An electron in a nanocrystal of cubic symmetry with 14 facets

In nm, the crystal is cut out by x ≤ 6 and x + y + z ≤ 9, with their images under every permutation and sign change of x, y and z. Bound the lowest eigenvalue λ of the continuum −∇² with hard walls, and the confinement energy 38.1λ/m meV for an effective mass of m = 0.067 electron masses.

Bounds are rounded outwards (lower ones down, upper ones up). Gaps, percentages and energies in meV come from the printed bounds.

facet | copies | corners | area | distance from (0, 0, 0) | copies×area/distance
x = 6 | 6 | (6, 0, −3), (6, 3, 0), (6, 0, 3), (6, −3, 0) | 18 | 6 | 18
x + y + z = 9 | 8 | (6, 3, 0), (3, 6, 0), (0, 6, 3), (0, 3, 6), (3, 0, 6), (6, 0, 3) | 27√3 | 3√3 | 72

The volume is 216 + 648 = 864, and a ball of that volume has a lower level (Faber–Krahn), so λ ≥ 0.2827. A trial state that is constant on scaled copies of the surface gives λ ≤ π²Σ(area/distance)/(3×volume) ≈ π²×90.000/(3×864.00), at most 0.3427.

The section at height z or −z has the area S = 126 − 12z − 2z² for 0 ≤ z ≤ 3 and 162 − 36z + 2z² for 3 ≤ z ≤ 6. By Faber–Krahn in the plane it costs at least V = (2.4048255…)²π/S, so the lowest level of −f″ + Vf is a lower bound. With each slab's least V, integrate −f″ + Vf = 0.259f downwards from f(6) = 0:

down to z | largest S | V ≥ | −f′/f
5.6 | 23.12 | 0.785 | 2.57
5.2 | 28.88 | 0.629 | 1.35
4.8 | 35.28 | 0.514 | 0.947
4.4 | 42.32 | 0.429 | 0.738
4 | 50.00 | 0.363 | 0.602
3.6 | 58.32 | 0.311 | 0.502
3.2 | 67.28 | 0.270 | 0.422
2.8 | 76.72 | 0.236 | 0.353
2.4 | 85.68 | 0.212 | 0.293
2 | 94.00 | 0.193 | 0.238
1.6 | 101.7 | 0.178 | 0.188
1.2 | 108.7 | 0.167 | 0.140
0.8 | 115.1 | 0.157 | 0.094
0.4 | 120.9 | 0.150 | 0.048
0 | 126.0 | 0.144 | 0.0019

With no node and f still growing at the middle, λ ≥ 0.259. Among states even under x → −x, y → −y and z → −z, Liu's Crouzeix–Raviart bound (11952 faces) puts the first two levels above 0.286 and 0.827. Given the second, Lehmann–Goerisch turns each Ritz upper bound into a lower one, here with polynomials on 36 tetrahedra:

degree | functions | lower | upper | gap/upper | time
2 | 67 | 0.2960 | 0.3017 | 1.9% | 10 ms
3 | 204 | 0.29795 | 0.29814 | 0.064% | 30 ms
4 | 458 | 0.298014 | 0.298056 | 0.014% | 50 ms
6 | 1461 | 0.2980322 | 0.2980372 | 0.0017% | 0.2 s

With 0.2980322 ≤ λ ≤ 0.2980372, the energy is 169.478 to 169.481 meV, of which Faber–Krahn proves 95% and the slices 87%. The lowest level that is odd under x → −x lies in [0.60480, 0.60497], by the same method, so it is 174.44 to 174.55 meV higher.